Three spinless fermions in a harmonic trap with a barrier, in one dimension

Three spinless fermions (ħ = m = 1) move in the continuum on the whole line, in the potential v(x) = 0.125x² + exp(−x²). They have the Rydberg-dressed repulsion w(r) = 2/[1 + (r/2)⁶]. E is the lowest level, and E′ the second level.

Bounds, including those on v and orbital energies, are rounded outwards (lower ones down, upper ones up). Gaps come from the printed numbers.

Cutting the line at ±9 with Neumann conditions can only lower E, and v ≥ 10.125 outside. With one, two or three particles out there, their repulsion dropped and the rest bounded as below, the energy is at least 1.890 + 10.125 = 12.015, 0.717 + 2 × 10.125 = 20.967 or 3 × 10.125 = 30.375. So a lower bound for |x| < 9 holds on the whole line, up to 12.015.

Inside the cuts, orbitals 1 to 7 have energies of at least 0.717, 0.910, 1.494, 1.895, 2.402, 2.873, 3.368. Dropping w gives E ≥ 0.717 + 0.910 + 1.494 = 3.121.

A preliminary trial state gives E ≤ 4.63. Bazley's inequality w ≥ P[P(w + c)⁻¹P]⁻¹P − c holds for any projection P and shift c > 0. If P keeps the orbital products with energy under the cutoff 4.63 + 3c, all others stay at or above 4.63, and a finite matrix gives the bound. Projected singly, the pairs in the orbitals (1,2,3), even or odd under exchange, would trade means for harmonic means:
pair | number | ⟨w⟩ | 1/⟨1/(w + 0.2)⟩ − 0.2
(1,2) odd | 1 | 1.095 − 0.637 ≈ 0.458 | 0.176
(1,3) odd | 1 | 1.032 − 0.227 ≈ 0.805 | 0.324
(2,3) odd | 1 | 0.992 − 0.193 ≈ 0.799 | 0.209
First order is about 3.121 + 0.458 + 0.805 + 0.799 ≈ 5.183. The cutoff 5.23 keeps twelve states and gives 4.532. The best trial state's main configurations in the first eight orbitals have these uncertified weights.
orbitals | energy | in that matrix's lowest state | in the best trial state
(1,2,3) | 0.717 + 0.910 + 1.494 = 3.121 | 0.6553 | 0.6137
(1,3,4) | 0.717 + 1.494 + 1.895 = 4.106 | 0.1747 | 0.1865
(1,2,5) | 0.717 + 0.910 + 2.402 = 4.029 | 0.1483 | 0.1291
(3,4,5) | 1.494 + 1.895 + 2.402 = 5.791 | left out | 0.0235
(1,2,7) | 0.717 + 0.910 + 3.368 = 4.995 | 0.0125 | 0.0143
(1,3,6) | 0.717 + 1.494 + 2.873 = 5.084 | 0.0071 | 0.0120
(2,4,6) | 0.910 + 1.895 + 2.873 = 5.678 | left out | 0.0107
all others | – | 0.0021 | 0.0102

Rayleigh–Ritz with walls at ±9 gives upper bounds, and gaps are relative to w's effect, 1.50.
c | cutoff | Neumann states | lower | upper | gap | time
0.2 | 5.23 | 12 | 4.53 | 4.72 | 13% | 30 ms
0.7 | 6.73 | 33 | 4.603 | 4.625 | 1.5% | 30 ms
1.5 | 9.13 | 107 | 4.6126 | 4.6221 | 0.63% | 40 ms
3 | 13.63 | 440 | 4.61847 | 4.61898 | 0.034% | 0.11 s
5 | 19.63 | 1344 | 4.61874 | 4.61887 | 0.0087% | 1.1 s
So 4.61874 ≤ E ≤ 4.61887. The trial state has ⟨Σw⟩ ≈ 1.03 and largest natural occupations 0.986, 0.964, 0.952, 0.046.

The same method encloses the other states.
state | bound without w (inside the cuts) | main orbitals and weight | lower | upper | minus E
second level | 3.522 | (1,2,4), 62% | 4.95021 | 4.95034 | [0.33134, 0.33160]
third level | 4.029 | (1,2,5), 44% | 5.44526 | 5.44538 | [0.82639, 0.82664]

Other repulsions give:
w | E | E′ − E
0.2/[1 + (r/2)⁶] | [3.32216, 3.32220] | [0.39338, 0.39346]
0.5/[1 + (r/2)⁶] | [3.59747, 3.59763] | [0.38093, 0.38128]
1/[1 + (r/2)⁶] | [3.99887, 3.99920] | [0.36190, 0.36261]
3/[1 + (r/2)⁶] | [5.05056, 5.05110] | [0.30854, 0.30961]